Rydberg blockade on a 37-site patch of the triangular lattice, at detuning Δ = 6

37 atoms sit on a triangular grid of spacing 1 (dots are empty):
 1   .   .   .   .   .
   2   3   4   .   5   .
 6   7   8   9  10  11
  12  13  14  15  16  17
 .   .  18  19  20   .
  21  22  23  24  25  26
27  28  29  30  31  32
  33  34  35   .  36   .
37   .   .   .   .   .
A radius of 1.3 blockades 78 pairs. No such pair may be doubly excited. In units of half the Rabi frequency, H = −Σ σˣᵢ − Δk on the allowed configurations, where k counts excited atoms and Δ = 6. Bound the lowest energy E₀.

Bounds, including those on Hψ/ψ, ⟨k⟩ and the cliques' levels, are rounded outwards (lower ones down, upper ones up). Widths come from the printed bounds.

Keeping the blockade only inside the cliques {1,2}, {3,4,8}, {5,10}, {6}, {7,12,13}, {9,14,15}, {11,16,17}, {18,22,23}, {19,20,24}, {21,27}, {25,26}, {28,33,34}, {29,30,35}, {31,32,36}, {37} enlarges the space, which can only lower the energy. Each clique is then a superatom whose drive grows as √size, with lowest level −(6 + √(36 + 4×3))/2 > −6.465, −(6 + √(36 + 4×2))/2 > −6.317 and −(6 + √(36 + 4×1))/2 > −6.163, so E₀ ≥ −9×6.465 − 4×6.317 − 2×6.163 = −95.779. Keeping it inside the larger parts {1…18} and {19…37}, with 1669 and 2331 states, certified diagonalization gives E₀ ≥ −43.703 − 49.519 = −93.222.

Off-diagonal elements are ≤ 0, so E₀ ≥ min Hψ/ψ for any ψ > 0 (Barta). The N(k) configurations with k excitations leave at most F(k) atoms free to be excited. Take ψ = 2.5ᵏ. Then Hψ/ψ (last column) is lowest for an excited set that leaves the most free:
k | N | F | −k/2.5 − 6k − 2.5F ≥
0 | 1 | 37 | −92.5
1 | 37 | 35 | −93.9
2 | 588 | 33 | −95.3
3 | 5291 | 30 | −94.2
4 | 29,949 | 28 | −95.6
5 | 112,192 | 25 | −94.5
6 | 285,382 | 23 | −95.9
7 | 498,403 | 20 | −94.8
8 | 597,838 | 17 | −93.7
9 | 487,802 | 14 | −92.6
10 | 265,089 | 12 | −94
11 | 92,575 | 9 | −92.9
12 | 19,668 | 6 | −91.8
13 | 2359 | 4 | −93.2
14 | 148 | 2 | −94.6
15 | 5 | 0 | −96
So this ψ gives E₀ ≥ −96.00. From above, ψ = 13ᵏ weights the rows by N×169ᵏ, mostly k = 13 (1.39%), k = 14 (14.69%) and k = 15 (83.86%). The unrounded weights give ⟨k⟩ ≥ 14.82329, so E₀ ≤ −(6 + 2/13)⟨k⟩ ≤ −91.22.

Now let ψ be any function of k. Barta gives E₀ ≥ −94.77 if every ratio r(k) = ψ(k+1)/ψ(k) has F(k)r(k) ≤ 94.77 − 6k − k/r(k−1). Rounding each down:
  r(0) = 94.77/37 → 2.561
  r(1) = (94.77 − 6 − 1/2.561)/35 → 2.525
  r(2) = (94.77 − 12 − 2/2.525)/33 → 2.484
  r(3) = (94.77 − 18 − 3/2.484)/30 → 2.518
  then 2.47, 2.509, 2.451, 2.495, 2.562, 2.661, 2.584, 2.723, 3.06, 3.13, 3.148
and finally 94.77 − 90 − 15/3.148 ≈ 0.0051 ≥ 0. This is a tridiagonal eigenproblem with squared off-diagonals (k+1)F(k) = 37, 70, 99, 120, 140, 150, 161, 160, 153, 140, 132, 108, 78, 56, 30. Rayleigh's upper bound replaces F(k) by its mean (k+1)N(k+1)/N(k), giving 37, 63.6, 81.0, 90.6, 93.7, 91.6, 85.6, 76.8, 66.1, 54.3, 42.3, 30.6, 20.3, 12.3, 7.60.

Barta's and Rayleigh's bounds, each optimized separately, with parameters counted after symmetry and widths relative to the 1.22 that driving provably gains below −90:
  ψ(k), from the two tridiagonal eigenvalues (15 parameters): [−94.77, −91.22], 291%
The larger parts do better from below, and narrow that to [−93.222, −91.22], 164%.

Elsewhere ψ(k) gives [−8.26, −7.40] at Δ = −4, [−23.59, −17.79] at Δ = 0, [−41.98, −33.61] at Δ = 2 and [−301.50, −300.37] at Δ = 20. For large Δ the ends approach −15Δ − 30/Δ and −15Δ − 7.60/Δ.